Energy bounds for the spin-1 Heisenberg chain with bonds from the substitution A → AABB, B → A

An infinite chain has spins Sₙ of length 1 (ħ = 1). A bond of type A adds Sₙ·Sₙ₊₁ to H, and one of type B adds −Sₙ·Sₙ₊₁. Each site adds (Sᶻₙ)². The letters are those of the infinite word that A → AABB, B → A generates. Bound the ground-state energy per site, e.

Bounds are rounded outwards (lower ones down, upper ones up). Gaps come from the printed bounds.

The word begins AABBAABBAAAABBAABBAAAABB. The letter counts transform by [[2, 1], [2, 0]], with leading eigenvalue 1 + √3, so A and B have frequencies √3/3 and (3 − √3)/3. Counting longer words in the substituted ones gives theirs likewise. Share each term equally among the windows of three spins that hold it. H is the sum of the windows' operators, so e is at least the mean of their lowest levels.

bonds | frequency | operator | lowest level
AA | (−1 + √3)/2 | 0.5 S₁·S₂ + 0.5 S₂·S₃ + (1/3) (Sᶻ₁)² + (1/3) (Sᶻ₂)² + (1/3) (Sᶻ₃)² | −1.0631
AB | (3 − √3)/6 | 0.5 S₁·S₂ − 0.5 S₂·S₃ + (1/3) (Sᶻ₁)² + (1/3) (Sᶻ₂)² + (1/3) (Sᶻ₃)² | −0.9092
BA | (3 − √3)/6 | −0.5 S₁·S₂ + 0.5 S₂·S₃ + (1/3) (Sᶻ₁)² + (1/3) (Sᶻ₂)² + (1/3) (Sᶻ₃)² | −0.9092
BB | (3 − √3)/6 | −0.5 S₁·S₂ − 0.5 S₂·S₃ + (1/3) (Sᶻ₁)² + (1/3) (Sᶻ₂)² + (1/3) (Sᶻ₃)² | −0.6786

So e ≥ −0.9168.

On four spins equal shares give −0.8633. Shares may depend on the word, if they still add up along the chain. These optimized and rounded ones do better:

bonds | frequency | operator | lowest level
AAA | (−3 + 2√3)/3 | 0.25 S₁·S₂ + 0.5 S₂·S₃ + 0.25 S₃·S₄ + 0.5 (Sᶻ₂)² + 0.5 (Sᶻ₃)² | −0.9501
AAB | (3 − √3)/6 | 0.25 S₁·S₂ + 0.75 S₂·S₃ − S₃·S₄ + 0.5 (Sᶻ₂)² + (Sᶻ₃)² + 0.5 (Sᶻ₄)² | −1.5731
ABB | (3 − √3)/6 | 0 | 0
BAA | (3 − √3)/6 | −S₁·S₂ + 0.75 S₂·S₃ + 0.25 S₃·S₄ + 0.5 (Sᶻ₁)² + (Sᶻ₂)² + 0.5 (Sᶻ₃)² | −1.5731
BBA | (3 − √3)/6 | 0 | 0

So e ≥ −0.8119.

From above, cut the chain into blocks in symmetrized ground states, so that cut bonds average to zero. For example, open blocks have ground energies −1.000 for A, −0.562 for B, −2.641 for AAA, −2.319 for AAB and −2.084 for ABB. Optimized cuts give e ≤ −0.407 for blocks of up to 2 spins, −0.574 for 4, −0.631 for 6, −0.659 for 8 and −0.683 for 10. With up to six, the main blocks are BAAAA (23% of the spins), AAAAB (23%) and BAAB (12%). After 7 substitutions A and B become blocks of 1552 and 568 spins that tile the chain with the frequencies of A and B. On them, matrix-product states of bond dimension 16 have energies of at most −1161.10 and −424.38, so the mean energy over the mean length gives e ≤ −0.747.

In the optimized lower bounds below, each window may pass to the next any operator on their common spins, which can beat the shares printed above. A gap is the distance to −0.747, as a fraction of that bound's depth below the infinite-temperature energy of 2/3.

spins | words | equal shares | gap | optimized | gap | time
3 | 4 | −0.9168 | 12% | −0.875 | 9.1% | 0.4 s
4 | 5 | −0.8633 | 8.2% | −0.811 | 4.5% | 0.7 s
5 | 7 | −0.836 | 6.3% | −0.784 | 2.6% | 9 s

Hence −0.784 ≤ e ≤ −0.747. The lower bound comes from the optimized windows of five spins in this table, by a separate certificate that is not printed.